Barta's bound for the XXZ model on an open chain of 15

For 15 spins 1/2, H = Σ (SᵢˣSⱼˣ + SᵢʸSⱼʸ + 0.5 SᵢᶻSⱼᶻ) over 14 bonds: 1–2, 2–3, 3–4, 4–5, 5–6, 6–7, 7–8, 8–9, 9–10, 10–11, 11–12, 12–13, 13–14, 14–15. Bound the lowest energy E with total Sᶻ = 1/2, and the step from E to the lowest energy with Sᶻ = 3/2.

Bounds are rounded outwards (lower ones down, upper ones up) unless marked “about”, and the stars' minima are rounded down. Errors and the step's range come from the printed bounds.

Rotating the sublattice {2,4,6,8,10,12,14} by π about z (Marshall) makes every exchange element −1/2, so E ≥ min Hψ/ψ for any ψ > 0 on the 6435 configurations with 7 spins down. If a counts antiparallel bonds, ψ = 1 has Hψ/ψ = 1.75 − 0.75a. As a is at most 14 and averages 14×2×7×8/(15×14) = 112/15, −8.75 ≤ E ≤ −3.850.

Take ψ = tᵃ with t = 1.3. Exchanging an antiparallel bond's spins adds −½t^(the change in a) to the diagonal energy. The worst configuration at each a:
a | configurations | down spins of the worst | Hψ/ψ
14 | 1 | {2,4,6,8,10,12,14} | −1.75 − ½(2t⁻¹ + 12t⁻²) ≥ −6.070
13 | 14 | {1,4,6,8,10,12,14} | −1.5 − ½(t + 1 + t⁻¹ + 10t⁻²) ≥ −5.994
12 | 63 | {2,3,6,8,10,12,14} | −1.25 − ½(t² + t + 1 + t⁻¹ + 8t⁻²) ≥ −5.997
11 | 252 | {1,4,5,8,10,12,14} | −1 − ½(2t² + t + 1 + t⁻¹ + 6t⁻²) ≥ −6.000
10 | 525 | {2,3,6,7,10,12,14} | −0.75 − ½(3t² + t + 1 + t⁻¹ + 4t⁻²) ≥ −6.004
9 | 1050 | {1,4,5,8,9,12,14} | −0.5 − ½(4t² + t + 1 + t⁻¹ + 2t⁻²) ≥ −6.007
8 | 1225 | {2,3,6,7,10,11,14} | −0.25 − ½(5t² + t + 1 + t⁻¹) ≥ −6.010
7 | 1400 | {1,4,5,8,9,12,13} | −½(6t² + t) ≥ −5.720
6 | 945 | {3,4,5,8,9,12,13} | 0.25 − ½(6t²) ≥ −4.820
5 | 630 | {1,2,3,6,7,10,11} | 0.5 − ½(5t²) ≥ −3.725
4 | 231 | {3…7,10,11} | 0.75 − ½(4t²) ≥ −2.630
3 | 84 | {1…5,8,9} | 1 − ½(3t²) ≥ −1.535
2 | 13 | {3…9} | 1.25 − ½(2t²) ≥ −0.440
1 | 2 | {1…7} | 1.5 − ½(t²) ≥ 0.655
So E ≥ −6.070. Raising t worsens the row a = 8, and lowering it a = 14. Numerically, those values of a hold 5.8% and 2.3% of the true state's weight.

For comparison, a star of d bonds with Sᶻ = m has its lowest level at −Δ/4 − ½√((d+1)²/4 + (Δ² − 1)m²) if |m| ≤ (d − 1)/2, where Δ = 0.5 is the zz coupling. Its polarized states, at Δd/4, lie higher. H is the sum of the stars of 2 bonds around {2,4,6,8,10,12,14}, with the minima −0.125 − ½√(1.5² − 0.75×0.5²), so E ≥ −7×0.844 = −5.908.

The eigenvector certifies −5.42117 ≤ E ≤ −5.42116. Barta's and Rayleigh's bounds, each optimized, with parameters counted after symmetry and errors relative to that upper end:
  tᵃ (1 parameter): −6.042 (11%) and −5.106 (5.8%)
  a factor per bond and site (14 parameters, 0.1 s): −5.847 (7.9%) and −5.182 (4.4%)
  + pairs at distance 2 (21 parameters, 0.2 s): −5.785 (6.7%) and −5.318 (1.9%)
  + all pairs (55 parameters, 1 s): −5.454 (0.61%) and −5.42098 (0.0033%)
Rayleigh's best t is about 1.589, and at its unrounded value Barta's bound is about −8.4.

With 6 spins down, such functions give [−5.122, −5.09747]. So by them alone the step lies between −5.122 + 5.42098 = 0.29898 and −5.09747 + 5.454 = 0.35653. That sector's eigenvector certifies [−5.09759, −5.09758], and the two eigenvectors narrow the difference to [0.32357, 0.32359].